Local energies of the spin-½ Ising chain with a field along x and a field along z

Each site n ∈ ℤ has a spin Sₙ of length ½ (ħ = 1), and

H = Σₙ [SᶻₙSᶻₙ₊₁ − 0.5 (Sˣₙ + Sᶻₙ)].

Bound the ground-state energy per site, e, by Barta's inequality with Jastrow functions.

Bounds are rounded outwards (lower ones down, upper ones and ⟨H⟩ up). Gaps come from the printed bounds.

No off-diagonal element in the z basis is positive. The ground state is then nonnegative, so for any ψ > 0, e is an average of the local energy Hψ/ψ per site over configurations, and at least its minimum.

For ψ = 1 the local energy is −0.25 on the repeated pattern ↑, 0.25 on ↓, −0.5 on ↑↓, −5/12 on ↑↑↓ and −0.375 on ↑↑↑↓, and a search of all patterns finds nothing lower than −0.5.

For ψ = Πₙ u^(Sᶻₙ) v^(2 SᶻₙSᶻₙ₊₁), lowering Sᶻₙ multiplies ψ by u⁻¹ v^(−2Sᶻₙ₋₁ − 2Sᶻₙ₊₁) (with the values before the move).

pattern | local energy | at u = 3/2, v = 2/3
↑ | −0.25u⁻¹v⁻² | −0.3750
↓ | 0.5 − 0.25uv⁻² | −0.3438
↑↓ | −0.25 − 0.125(u⁻¹v² + uv²) | −0.3704
↑↑↓ | −1/6 − (1/6)u⁻¹ − (1/12)uv² | −0.3333

Each piece of the local energy depends on at most three consecutive spins, so a configuration is a path through overlapping words, and the lowest is a cycle. The table shows a few, including the lowest from a search of them all, the pattern ↑, so e ≥ −0.375. In units of 1/864, the pieces that depend on a word's last spin and on none later add up to −324 on ↑↑↑, −144 on ↑↑↓, −576 on ↑↓↑, 108 on ↑↓↓, −144 on ↓↑↑, −64 on ↓↑↓, −756 on ↓↓↑, −297 on ↓↓↓. With V equal to −72 on ↑↑, −252 on ↑↓, 0 on ↓↑, −432 on ↓↓, adding V(word without its first spin) − V(word without its last) brings each to −324 or more.

For ψ = Πₙ u^(Sᶻₙ) v^(2 SᶻₙSᶻₙ₊₁) w^(2 SᶻₙSᶻₙ₊₂), lowering Sᶻₙ multiplies ψ by u⁻¹ v^(−2Sᶻₙ₋₁ − 2Sᶻₙ₊₁) w^(−2Sᶻₙ₋₂ − 2Sᶻₙ₊₂).

pattern | local energy | at u = 14/9, v = 9/14, w = 16/15
↑ | −0.25u⁻¹v⁻²w⁻² | −0.3418
↓ | 0.5 − 0.25uv⁻²w⁻² | −0.3271
↑↓ | −0.25 − 0.125(u⁻¹v²w⁻² + uv²w⁻²) | −0.3498
↑↑↓ | −1/6 − (1/6)u⁻¹ − (1/12)uv²w² | −0.3348
↑↑↑↓ | −0.125 − 0.0625(u⁻¹v⁻²w² + uv²w²) − 0.125u⁻¹w⁻² | −0.3520
↑↑↑↓↓↓ | 1/12 − (1/24)(u⁻¹v⁻²w² + uv⁻²w²) − (1/12)(u⁻¹ + u) | −0.3521

With words of five spins, the search finds no cycle below the pattern ↑↑↑↓↓↓, so e ≥ −0.3521.

A matrix-product state of bond dimension 16 gives e ≤ −0.34017. Each row below optimizes one factor for every product of z components of its type. The factors printed above were simplified, so a row of the same type can do better. A gap is the distance to −0.34017 as a fraction of |e| ≈ 0.34017.

products | factors | e ≥ | gap | some lowest patterns | ⟨H⟩ in ψ | time
one site | 1 | −0.5 | 47% | ↑↓ | −0.24999 | 0.01 s
pairs, distance ≤ 1 | 2 | −0.371 | 9.1% | ↑, ↓, ↑↓ | −0.3361 | 0.01 s
pairs, distance ≤ 2 | 3 | −0.351 | 3.2% | ↓, ↑↓, ↑↑↑↓ | −0.3387 | 0.01 s
pairs, distance ≤ 3 | 4 | −0.3493 | 2.7% | ↓, ↑↓, ↑↑↓ | −0.33943 | 0.01 s
pairs, distance ≤ 4 | 5 | −0.3477 | 2.2% | ↓, ↑↓, ↑↑↓ | −0.33954 | 0.02 s
pairs, distance ≤ 5 | 6 | −0.3476 | 2.2% | ↓, ↑↓, ↑↑↓ | −0.33953 | 0.04 s
pairs, distance ≤ 6 | 7 | −0.3473 | 2.1% | ↓, ↑↑↓, ↑↑↑↓ | not computed | 0.1 s
degree ≤ 4, distance ≤ 4 | 15 | −0.3427 | 0.74% | ↑, ↑↓, ↑↑↓ | −0.34008 | 0.1 s
degree ≤ 4, distance ≤ 5 | 26 | −0.3423 | 0.63% | ↑, ↓, ↑↓ | −0.34012 | 0.6 s

So local energies and that state give −0.3423 ≤ e ≤ −0.34017. The lower bound comes from the optimized factors of the row “degree ≤ 4, distance ≤ 5”, by a separate certificate that is not printed. For comparison, locally translation-invariant density matrices on six spins give e ≥ −0.3422 (0.1 s). Altogether, with those density matrices, −0.3422 ≤ e ≤ −0.34017.